The spectral gap from a supersymmetric partner

(a) On the line let W = 3x³/2 − (1/2)x|x| + x/4 and H₋ = −d²/dx² + W² − W′. Its gap Δ is the slowest relaxation rate of the diffusion dX = −2W(X)dt + √2·dB. Bound Δ.
(b) As in (a), with W = 3x³/2 − (1/2)x|x| + 3x/2.
(c) As in (a), with W = 3x³/2 − (1/2)x|x| + 2x.

Bounds are rounded outwards (lower ones down, upper ones up). Percentages come from the rounded numbers as printed.

(a) With Q = d/dx + W, H₋ = Q†Q annihilates the normalizable exp(−∫W). QQ† has the same spectrum without that zero, so Δ is the lowest level of H = QQ† = −d²/dx² + V, with V = W² + W′. V and its ground state are even, so only x > 0 is written. For x > 0, V = 9x⁶/4 − 3x⁵/2 + x⁴ − x³/4 + 73x²/16 − x + 1/4.

As H = H₋ + 2W′ and
  2W′ − 7/18 = 9x² − 2x + 1/9 = 9(x − 1/9)² ≥ 0
the Bakry–Émery bound is Δ ≥ 7/18 > 0.388.

For real w(x), integrating ‖ψ′ + wψ‖² by parts gives H = A†A + U, with A = d/dx + w and U = V + w′ − w² (w(0) = 0 leaves no boundary term). As A†A ≥ 0, Δ ≥ inf U, and a number lies under U if the difference can be written with no negative term.

With w = ax, U = 9x⁶/4 − 3x⁵/2 + x⁴ − x³/4 + (73/16 − a²)x² − x + a + 1/4, and inf U is largest near a = 1.96. For w = 2x,
  w′ = 2 and w² = 4x²
  U = 9x⁶/4 − 3x⁵/2 + x⁴ − x³/4 + 9x²/16 − x + 9/4
  U − 15/8 = (9/4)x⁴(x − 1/3)² + (x − 1/2)²(3x²/4 + x/2 + 3/8) + (1/2)(x − 3/4)² ≥ 0
so Δ ≥ 15/8 = 1.875.

No orthogonality is needed for an upper bound on the partner. The state ψ = e^(−a²x²/2) has ⟨xⁿ⁺²⟩/⟨xⁿ⟩ = (n + 1)/(2a²) and ⟨x⟩ = 1/(√π·a), and kinetic energy a²/2. So ⟨H⟩ = a²/2 + 135/(32a⁶) − 3/(√π·a⁵) + 3/(4a⁴) − 1/(4√π·a³) + 73/(32a²) − 1/(√π·a) + 1/4, which has a minimum near a = 1.59, and a = 5/3 gives Δ ≤ 25/18 + 19683/100000 − 729/(3125√π) + 243/2500 − 27/(500√π) + 657/800 − 3/(5√π) + 1/4 < 2.254.

So 1.875 ≤ Δ ≤ 2.254, a gap of 17% of Δ itself. Numerically (uncertified) Δ ≈ 2.2088. On the same scale the lower bounds 0.388 and 1.875 miss it by 82% and 15%, and the upper by 2.0%.

(b) For x > 0, V = 9x⁶/4 − 3x⁵/2 + 19x⁴/4 − 3x³/2 + 27x²/4 − x + 3/2.

As H = H₋ + 2W′ and
  2W′ − 26/9 = 9x² − 2x + 1/9 = 9(x − 1/9)² ≥ 0
the Bakry–Émery bound is Δ ≥ 26/9 > 2.888.

With w = ax, U = 9x⁶/4 − 3x⁵/2 + 19x⁴/4 − 3x³/2 + (27/4 − a²)x² − x + a + 3/2, and inf U is largest near a = 2.54. For w = 5x/2,
  w′ = 5/2 and w² = 25x²/4
  U = 9x⁶/4 − 3x⁵/2 + 19x⁴/4 − 3x³/2 + x²/2 − x + 4
  U − 11/3 = (9/4)x⁴(x − 1/3)² + (x − 1/2)²(9x²/2 + 3x + 1/2) + (15/8)(x − 1/3)² ≥ 0
so Δ ≥ 11/3 > 3.666.

The state ψ = e^(−a²x²/2) has ⟨xⁿ⁺²⟩/⟨xⁿ⟩ = (n + 1)/(2a²) and ⟨x⟩ = 1/(√π·a), and kinetic energy a²/2. So ⟨H⟩ = a²/2 + 135/(32a⁶) − 3/(√π·a⁵) + 57/(16a⁴) − 3/(2√π·a³) + 27/(8a²) − 1/(√π·a) + 3/2, which has a minimum near a = 1.77, and a = 7/4 gives Δ ≤ 49/32 + 17280/117649 − 3072/(16807√π) + 912/2401 − 96/(343√π) + 54/49 − 4/(7√π) + 3/2 < 4.077.

So 3.666 ≤ Δ ≤ 4.077, a gap of 10% of Δ itself. Numerically (uncertified) Δ ≈ 4.0517. On the same scale the lower bounds 2.888 and 3.666 miss it by 29% and 9.5%, and the upper by 0.62%.

(c) For x > 0, V = 9x⁶/4 − 3x⁵/2 + 25x⁴/4 − 2x³ + 17x²/2 − x + 2.

As H = H₋ + 2W′ and
  2W′ − 35/9 = 9x² − 2x + 1/9 = 9(x − 1/9)² ≥ 0
the Bakry–Émery bound is Δ ≥ 35/9 > 3.888.

With w = ax, U = 9x⁶/4 − 3x⁵/2 + 25x⁴/4 − 2x³ + (17/2 − a²)x² − x + a + 2, and inf U is largest near a = 2.86. For w = 3x,
  w′ = 3 and w² = 9x²
  U = 9x⁶/4 − 3x⁵/2 + 25x⁴/4 − 2x³ − x²/2 − x + 5
  U − 9/2 = (9/4)x⁴(x − 1/3)² + (x − 1/2)²(6x² + 4x + 2) ≥ 0
so Δ ≥ 9/2 = 4.5.

With w = kx³ + bx² + ax, U = (9/4 − k²)x⁶ − (2bk + 3/2)x⁵ + (−2ak − b² + 25/4)x⁴ − (2ab + 2)x³ + (−a² + 3k + 17/2)x² + (2b − 1)x + a + 2, and inf U is largest near a = 2.91, b = 0.199 and k = 0.766. For w = 7x³/10 + 7x²/30 + 29x/10,
  w′ = 21x²/10 + 7x/15 + 29/10 and w² = 49x⁶/100 + 49x⁵/150 + 3703x⁴/900 + 203x³/150 + 841x²/100
  U = 44x⁶/25 − 137x⁵/75 + 961x⁴/450 − 503x³/150 + 219x²/100 − 8x/15 + 49/10
  U − 971/200 = (x − 2/3)²[(57121/28800)(x − 54/239)² + 44x⁴/25 + 807x³/1600 + 397x²/14400] + x⁵/64 + 143x⁴/9600 ≥ 0
so Δ ≥ 971/200 = 4.855.

The state ψ = e^(−a²x²/2) has ⟨xⁿ⁺²⟩/⟨xⁿ⟩ = (n + 1)/(2a²) and ⟨x⟩ = 1/(√π·a), and kinetic energy a²/2. So ⟨H⟩ = a²/2 + 135/(32a⁶) − 3/(√π·a⁵) + 75/(16a⁴) − 2/(√π·a³) + 17/(4a²) − 1/(√π·a) + 2, which has a minimum near a = 1.86, and a = 15/8 gives Δ ≤ 225/128 + 8192/84375 − 32768/(253125√π) + 256/675 − 1024/(3375√π) + 272/225 − 8/(15√π) + 2 < 4.898.

So 4.855 ≤ Δ ≤ 4.898, a gap of 0.88% of Δ itself. Numerically (uncertified) Δ ≈ 4.8775. On the same scale the lower bounds 3.888, 4.500 and 4.855 miss it by 20%, 7.7% and 0.46%, and the upper by 0.42%.